A lower bound on the ²S energy of Br²⁶⁺ from three moments of the distance between electrons

In Br²⁶⁺, N = 9 electrons move around a fixed nucleus of charge Z = 35. In atomic units their nonrelativistic Hamiltonian is H = Σ h_i + Σ 1/r_ij, with h = −½∇² − Z/r and the second sum over the 36 pairs. We bound E, the lowest energy with total spin S = 1/2, orbital angular momentum L = 0 and even parity, in the continuum and not just in a basis set. H conserves those and the z components of S and L, so we fix them all. States and levels of H always mean those of this sector. Working is shown rounded, but the final bounds have been verified in interval arithmetic from the exact integrals. Bounds on E are rounded outwards, and the windows between them come from the printed numbers. Some other working uses unrounded values, so its last digits may not match, and a number printed as zero may only be small.

Shells and pairs
The levels of h are −Z²/2n², which is −612.5 for the K shell (1s) and −153.125 for the L shell (2s and 2p). Call everything orthogonal to them external, or X. There h ≥ −Z²/18 = −68.1. The lowest occupation of the shells is K²L⁷, with a one-electron energy of −(15/8)Z² = −2296.875. Its only ²S term comes from the configuration 1s² 2s 2p⁶.

The mean of any function of r₁₂ in a pair state is a combination of the direct and exchange radial integrals F^k and G^k of its k-th Legendre component. For Z = 1 these are:
integral | r₁₂ | 1/r₁₂ | 1/r₁₂²
F⁰(1s,1s) | 35/16 | 5/8 | 2/3
F⁰(1s,2s) | 1007/162 | 17/81 | 0.09007
G⁰(1s,2s) | −896/19683 | 16/729 | 512/10935
F⁰(1s,2p) | 2549/486 | 59/243 | 0.08833
G¹(1s,2p) | −896/2187 | 112/2187 | 256/3645
F⁰(2s,2s) | 2167/256 | 77/512 | 4/105
F⁰(2s,2p) | 2001/256 | 83/512 | 17/420
G¹(2s,2p) | −837/256 | 45/512 | 3/56
F⁰(2p,2p) | 1815/256 | 93/512 | 11/210
F²(2p,2p) | −165/256 | 45/512 | 2/21

They scale as 1/Z, Z and Z². Here are the pair states at Z = 35, with the mean number of pairs that the ²S term has in each.
pair | number | integrals | ⟨r₁₂⟩ | ⟨1/r₁₂⟩ | ⟨1/r₁₂²⟩
1s² ¹S | 1 | F⁰ | 0.06250 | 21.88 | 816.7
1s2s ¹S | 1/2 | F⁰ + G⁰ | 0.1763 | 8.114 | 167.7
1s2s ³S | 3/2 | F⁰ − G⁰ | 0.1789 | 6.578 | 52.98
1s2p ¹P° | 3 | F⁰ + (1/3)G¹ | 0.1460 | 9.095 | 136.9
1s2p ³P° | 9 | F⁰ − (1/3)G¹ | 0.1538 | 7.900 | 79.52
2s² ¹S | 0 | F⁰ | 0.2419 | 5.264 | 46.67
2s2p ¹P° | 3/2 | F⁰ + (1/3)G¹ | 0.1922 | 6.699 | 71.46
2s2p ³P° | 9/2 | F⁰ − (1/3)G¹ | 0.2545 | 4.648 | 27.71
2p² ¹S | 1 | F⁰ + (2/5)F² | 0.1952 | 7.588 | 110.8
2p² ³P | 9 | F⁰ − (1/5)F² | 0.2062 | 5.742 | 40.83
2p² ¹D | 5 | F⁰ + (1/25)F² | 0.2018 | 6.480 | 68.83
The pairs 2s² ¹S and 2p² ¹S have the same symmetry. The element between them, −G¹(2s,2p)/√3, is 0.05393 for r₁₂ and −1.776 for 1/r₁₂.

The upper bound
Summed over the pairs, the repulsion is 21.88 + (1/2)·8.114 + (3/2)·6.578 + 3·9.095 + 9·7.900 + (3/2)·6.699 + (9/2)·4.648 + 7.588 + 9·5.742 + 5·6.480 = 256.8, so the hydrogenic state has the energy −2040.0. With Z − q in place of Z in its orbitals, it has −(15/8)(Z² − q²) + 7.338(Z − q). That is least at q = 1.96, and gives E ≤ −2047.2. Hydrogenic orbitals with the separate charges 34.6 for 1s, 32.9 for 2s and 31.3 for 2p, made orthogonal in order of n, give E ≤ −2051.4.

A first lower bound
Bazley's inequality says that 1/r₁₂ ≥ Π(Π r₁₂ Π)⁻¹Π for any projector Π on pair states. For each pair we may choose Π according to where the other electrons are, since that commutes with everything that acts on the pair. Take Π to project on the KK, KL or LL pair states, whichever makes the number of K electrons 2. The resulting Hamiltonian conserves the occupation of the shells. With two K electrons, each pair within the K and L shells keeps a repulsion of 1/⟨r₁₂⟩. The exception is 2s² ¹S with 2p² ¹S, whose 2 × 2 matrix has to be inverted. That gives them 4.406 and 5.459, with −1.217 between them. All other pairs keep nothing.

In K²L⁷ the repulsion kept is 16.00 + (1/2)·5.672 + (3/2)·5.590 + 3·6.852 + 9·6.504 + (3/2)·5.203 + (9/2)·3.930 + 5.459 + 9·4.848 + 5·4.955 = 205.7, which gives an energy of −2091.2. In K²L⁶X, the K and L electrons must have spin 0 or 1. Of such terms, 1s² 2s² 2p⁴ ³P keeps the least repulsion, 16.00 + 5.672 + 3·5.590 + 2·6.852 + 6·6.504 + 4.406 + 2·5.203 + 6·3.930 + (1/3)·5.459 + 4·4.848 + (5/3)·4.955 = 159.0. In the same way, each other occupation that occurs in the sector has a floor under its energy.
occupation | one-electron energy ≥ | lowest term | repulsion kept | floor
K²L⁶X | −2211.8 | 1s² 2s² 2p⁴ ³P | 159.0 | −2052.8
K²L⁵X² | −2126.7 | 1s² 2s² 2p³ ⁴S° | 122.4 | −2004.3
KL⁸ | −1837.5 | – | 0 | −1837.5
KL⁷X | −1752.4 | – | 0 | −1752.4
KL⁶X² | −1667.4 | – | 0 | −1667.4
L⁸X | −1293.1 | – | 0 | −1293.1
L⁷X² | −1208.0 | – | 0 | −1208.0
Of the remaining occupations that symmetry doesn't rule out, K²L⁴X³ has the lowest floor, −1950.7.
Every floor is higher, so E ≥ −2091.3.

Spending the spare energy
The other occupations have energy to spare, and we can trade it for more repulsion in the lowest one. Write V = 1/r₁₂, W = Π(Π r₁₂ Π)⁻¹Π and Q = 1 − Π. Bazley's inequality loses Δ = ΠVΠ − W. For any operator Y, expanding (1 − r₁₂Y)†V(1 − r₁₂Y) ≥ 0 gives V ≥ Y + Y† − Y†r₁₂Y. With Y = (1 − τ)W + τVΠ, that is V ≥ ΠVΠ − (1 − τ)²Δ + τ(QVΠ + ΠVQ). The last term takes the pair out of Π, and we remove it by completing a square with any κ > 0:
V ≥ ΠVΠ − (1 − τ)²Δ − τ²σ²/κ − κQ, where σ² = ΠV²Π − (ΠVΠ)².
The best τ is Δκ/(Δκ + σ²), which recovers τΔ. In return, a pair that is outside Π now attracts with strength κ. We use this only where the other electrons' shells are those of K²L⁷ less a pair in Π, with its own κ and τ for KK, KL and LL pairs, and keep Bazley's inequality elsewhere.

For example, 1s2p ³P° has Δ = 7.900 − 1/0.1538 = 1.40 and σ² = 79.52 − 7.900² = 17.1. For small κ a class of pairs recovers about κΔ²/σ². Summed over the pairs:
pairs | Δ | σ² | Δ²/σ²
KK | 5.88 | 338 | 0.10
KL | 22.0 | 382 | 1.3
LL | 23.3 | 322 | 1.7

Each other occupation pays for every pair whose removal leaves the same shells as removing a pair from K²L⁷. Its spare energy, the height of its floor above −2091.2, has to cover both that payment and the gain in the bound.
occupation | spare energy | payment
K²L⁶X | 38.4 | 2κ_KL + 6κ_LL
K²L⁵X² | 86.9 | κ_LL
KL⁸ | 253.7 | 8κ_KK + 28κ_KL
KL⁷X | 338.8 | κ_KK + 7κ_KL
KL⁶X² | 423.8 | κ_KL
L⁸X | 798.2 | 8κ_KK
L⁷X² | 883.2 | κ_KK

The occupation with the least to spare for each payment is K²L⁶X. A unit of its spare energy buys at first 1.3/2 = 0.63 from KL pairs or 1.7/6 = 0.28 from LL pairs. It pays nothing for KK pairs, so only the other occupations limit κ_KK. We optimize the prices in several forms, to two digits, and note which occupation has the least left over.
form | κ_KK | κ_KL | κ_LL | least left over | gain
all equal | 3.6 | 3.6 | 3.6 | K²L⁶X | 8.9
only KK pairs | 31 | 0 | 0 | KL⁸ | 2.1
only KK and KL pairs | 0 | 8.7 | 0 | KL⁸ | 7.3
only KK and LL pairs | 30 | 0 | 5 | K²L⁶X | 8.2
all free | 8 | 6.4 | 2.5 | KL⁸ | 10.2

The proof
KK pairs: σ²/κ is 338/8 = 42.3, so take τ = 0.12 ≈ 5.88/(5.88 + 42.3). The loss is 0.88²·5.88 + 0.12²·42.3 = 5.16.
KL pairs: σ²/κ is 382/6.4 = 59.7, so take τ = 0.27 ≈ 22.0/(22.0 + 59.7). The loss is 0.73²·22.0 + 0.27²·59.7 = 16.1.
LL pairs: σ²/κ is 322/2.5 = 129, so take τ = 0.15 ≈ 23.3/(23.3 + 129). The loss is 0.85²·23.3 + 0.15²·129 = 19.7.
So K²L⁷ keeps a repulsion of 256.8 − 40.9 = 215.9, for an energy of −2081.0. After paying, the lowest other floors are −1837.5 − 8·8 − 28·6.4 = −2080.7 for KL⁸, −2052.8 − 2·6.4 − 6·2.5 = −2080.6 for K²L⁶X and −2004.3 − 2.5 = −2006.8 for K²L⁵X².

Result
−2081.1 ≤ E ≤ −2051.4. The window of 29.7 is 12% of the hydrogenic state's repulsion, where Bazley's inequality alone left 39.9.